Order of two Bloch levels at k = (1/2, 0, 1/2) in a rhombohedral lattice with space group R3̄m

A particle in the infinite continuum has H = −∇² + V, with

V = −0.1 C₁ − 0.1 C₂
C₁ = cos(x + z) + cos(y − z) + cos(x − y − z)
C₂ = cos(2x − y) + cos(x − 2y) + cos(x + y)

The coordinates are the phases bᵢ·r of the conventional cell's reciprocal basis, so ∇² = ∂x² + ∂x∂y + ∂y² + 0.75∂z², with energies in units of ħ²b₁²/2m. Reciprocal vectors G = (h, j, l) have integer entries with j + l − h divisible by 3, and |G|² = h² + hj + j² + 0.75l².

At Bloch vector k = (1/2, 0, 1/2), sector A is even under (x, y, z) → (x, x − y, z), and odd under (−x, −x + y, −z). Sector B is even under (−x, −y, −z) and (−x, −x + y, −z). Bound their lowest levels, E_A and E_B, and Δ = E_B − E_A.

Bounds are rounded outwards (lower ones down, upper ones up). Percentages, and bounds on Δ for this V, come from the printed numbers.

Term by term, V ≥ v = −(0.1×3 + 0.1×3) = −0.6.

Sector A has symmetrized waves of kinetic energy 0.4375, 1.9375, 2.4375, …, of which 13 are needed.

function | kinetic energy t | mean square
f₁ = sin(x/2 + z/2) | 0.4375 | 1/2
f₂ = sin(3x/2 − y − z/2) + sin(x/2 + y − z/2) | 1.9375 | 1
f₃ = cos(x/2 − y) sin(3z/2) | 2.4375 | 1/4
f₄ = sin(3x/2 − 2y + z/2) − sin(x/2 − 2y − z/2) | 3.4375 | 1
f₅ = sin(3x/2 + 3z/2) | 3.9375 | 1/2
f₆ = sin(3x/2 − 3z/2) | 3.9375 | 1/2
f₇ = sin(5x/2 − y + z/2) + sin(3x/2 + y + z/2) | 4.9375 | 1
f₈ = sin(x/2 − 5z/2) | 4.9375 | 1/2
f₉ = sin(3x/2 − y + 5z/2) + sin(x/2 + y + 5z/2) | 6.4375 | 1
f₁₀ = sin(5x/2 − 2y + 3z/2) + sin(x/2 + 2y + 3z/2) | 6.9375 | 1
f₁₁ = sin(5x/2 − 2y − 3z/2) + sin(x/2 + 2y − 3z/2) | 6.9375 | 1
f₁₂ = sin(3x/2 − 2y − 5z/2) − sin(x/2 − 2y + 5z/2) | 7.9375 | 1
f₁₃ = cos(3x/2 − 3y) sin(3z/2) | 8.4375 | 1/4

C₁f₁ = −(1/2) f₁ + (1/2) f₂ + f₃ + (1/2) f₅
C₂f₁ = −(1/2) f₂ + (1/2) f₄ + (1/2) f₇
Vf₁ = 0.05 f₁ − 0.1 f₃ − 0.05 f₄ − 0.05 f₅ − 0.05 f₇
C₁f₃ = (1/2) f₁ − (1/4) f₂ + (1/4) f₄ − (1/2) f₈ + (1/4) f₉ − (1/4) f₁₂
C₂f₃ = (1/2) f₃ + (1/2) f₅ − (1/2) f₆ + (1/4) f₁₀ − (1/4) f₁₁ + (1/2) f₁₃
Vf₃ = −0.05 f₁ + 0.025 f₂ − 0.05 f₃ − 0.025 f₄ − 0.05 f₅ + 0.05 f₆ + 0.05 f₈ − 0.025 f₉ − 0.025 f₁₀ + 0.025 f₁₁ + 0.025 f₁₂ − 0.05 f₁₃

So f₁ has energy θ = 0.4375 + 0.05 = 0.4875, and squared couplings (after normalization) w₃ = 0.1²/2 = 0.005, w₄ = 0.05²×2 = 0.005, w₅ = 0.05² = 0.0025 and w₇ = 0.05²×2 = 0.005. Orthogonal to f₁ and f₃, H ≥ t + v ≥ 1.9375 − 0.6 = 1.3375. So E = 0.4803 is a lower bound if the Schur complement of H − E on f₁ and f₃ is nonnegative. Each other function lowers that by at most the product of its couplings over t + v − E, which leaves 1/2 × [[a, b], [b, c]], with
a = 0.0072 − 0.005/2.3572 − 0.0025/2.8572 − 0.005/3.8572 ≥ 0.0029
c = 0.9536 − 0.00125/0.8572 − 0.00125/2.3572 − 0.005/2.8572 − 0.0025/3.8572 − 0.00125/5.3572 − 0.0025/5.8572 − 0.00125/6.8572 − 0.00125/7.3572 ≥ 0.9482
|b| = |−0.05 − 0.0025/2.3572 − 0.0025/2.8572| ≤ 0.05194
As a > 0 and ac ≥ b², E_A ≥ 0.4803. From above, f₁ + u f₃ has energy (0.4875 − 0.1 u + 1.19375 u²)/(1 + 0.5 u²), and u = 0.053 gives E_A ≤ 0.4849.

Sector B starts at t = 0.4375, 1.9375, 2.4375, …, of which eleven are needed.

function | t | mean square
g₁ = cos(x/2 + z/2) | 0.4375 | 1/2
g₂ = cos(3x/2 − y − z/2) + cos(x/2 + y − z/2) | 1.9375 | 1
g₃ = cos(x/2 − y) cos(3z/2) | 2.4375 | 1/4
g₄ = cos(3x/2 − 2y + z/2) + cos(x/2 − 2y − z/2) | 3.4375 | 1
g₅ = cos(3x/2 + 3z/2) | 3.9375 | 1/2
g₆ = cos(3x/2 − 3z/2) | 3.9375 | 1/2
g₇ = cos(5x/2 − y + z/2) + cos(3x/2 + y + z/2) | 4.9375 | 1
g₈ = cos(5x/2 − z/2) | 6.4375 | 1/2
g₉ = cos(5x/2 − 2y − 3z/2) + cos(x/2 + 2y − 3z/2) | 6.9375 | 1
g₁₀ = cos(5x/2 − 3y − z/2) + cos(x/2 − 3y + z/2) | 7.9375 | 1
g₁₁ = cos(7x/2 − 2y − z/2) + cos(3x/2 + 2y − z/2) | 9.4375 | 1

C₁g₁ = (1/2) g₁ + (1/2) g₂ + g₃ + (1/2) g₅
C₂g₁ = (1/2) g₂ + (1/2) g₄ + (1/2) g₇
Vg₁ = −0.05 g₁ − 0.1 g₂ − 0.1 g₃ − 0.05 g₄ − 0.05 g₅ − 0.05 g₇
C₁g₂ = g₁ + g₃ + (1/2) g₄ + g₆ + (1/2) g₇ + (1/2) g₉
C₂g₂ = g₁ + (1/2) g₂ + (1/2) g₄ + g₈ + (1/2) g₁₀ + (1/2) g₁₁
Vg₂ = −0.2 g₁ − 0.05 g₂ − 0.1 g₃ − 0.1 g₄ − 0.1 g₆ − 0.05 g₇ − 0.1 g₈ − 0.05 g₉ − 0.05 g₁₀ − 0.05 g₁₁

Here θ = 0.4375 − 0.05 = 0.3875, and w₂ = 0.1²×2 = 0.02, w₃ = 0.1²/2 = 0.005, w₄ = 0.05²×2 = 0.005, w₅ = 0.05² = 0.0025 and w₇ = 0.05²×2 = 0.005. Keeping g₁ and g₂, with E = 0.3655 below 2.4375 − 0.6:
a = 0.022 − 0.005/1.472 − 0.005/2.472 − 0.0025/2.972 − 0.005/3.972 ≥ 0.01448
c = 3.044 − 0.005/1.472 − 0.02/2.472 − 0.01/2.972 − 0.005/3.972 − 0.01/5.472 − 0.005/5.972 − 0.005/6.972 − 0.005/8.472 ≥ 3.02391
|b| = |−0.2 − 0.005/1.472 − 0.01/2.472 − 0.005/3.972| ≤ 0.20871
As a > 0 and ac ≥ b², E_B ≥ 0.3655. From above, g₁ + u g₂ has energy (0.3875 − 0.4 u + 3.775 u²)/(1 + 2 u²), and u = 0.066 gives E_B ≤ 0.3743.

So far −0.1194 ≤ Δ ≤ −0.106, which already puts B lower. Now let P project on a sector's n functions of least kinetic energy, listed above or not. Ritz's upper bound ignores the rest. Schur's lower bound keeps the couplings to them, but lowers V to −0.6 among them. Aronszajn's lowers W = V + 0.6 ≥ 0 to WP(PWP)⁻¹PW, and also bounds the second level, which Temple's inequality needs.

sector | n | Ritz (upper) | Schur | Aronszajn | Temple | (upper − best lower)/splitting | time
A | 1 | 0.4875 | 0.4795 | 0.4796 | 0.4669 | 6.9% | 5 ms
A | 3 | 0.4849 | 0.4803 | 0.4804 | 0.4754 | 3.9% | 5 ms
A | 8 | 0.481108 | 0.481096 | 0.481097 | 0.481059 | 0.0097% | 4 ms
A | 18 | 0.4810989 | 0.4810976 | 0.4810976 | 0.4810898 | 0.0011% | 5 ms
B | 1 | 0.388 | 0.359 | 0.360 | 0.350 | 25% | 4 ms
B | 3 | 0.3715 | 0.3663 | 0.3665 | 0.3613 | 4.4% | 4 ms
B | 8 | 0.367150 | 0.367107 | 0.367108 | 0.366972 | 0.037% | 5 ms
B | 18 | 0.3671121 | 0.3671106 | 0.3671106 | 0.3671022 | 0.0013% | 5 ms

Hence −0.1139883 ≤ Δ ≤ −0.1139855, and B is lower. Among all the levels at this k (uncertified), E_A is band 2 and E_B is band 1.

First-order perturbation theory gives Δ = −0.1. Second order gives 0.4875 − 0.005/2 − 0.005/3 − 0.0025/3.5 − 0.005/4.5 ≈ 0.48151 for A, which is provably too high, by about 0.36% of |Δ|. For B it gives 0.3875 − 0.02/1.5 − 0.005/2 − 0.005/3 − 0.0025/3.5 − 0.005/4.5 ≈ 0.36817, which is provably too high, by about 0.93% of |Δ|.

By Hellmann–Feynman, ⟨C⟩ is a level's slope in that term's amplitude. The means in the converged states are uncertified, and the last column is proved.

term | mean in f₁ | in state A | in g₁ | in state B | Δ without the term
C₁ | −1/2 | −0.43 | 1/2 | 0.71 | [−0.000001, 0.000001]
C₂ | 0 | 0.06 | 0 | 0.21 | [−0.1000, −0.0999]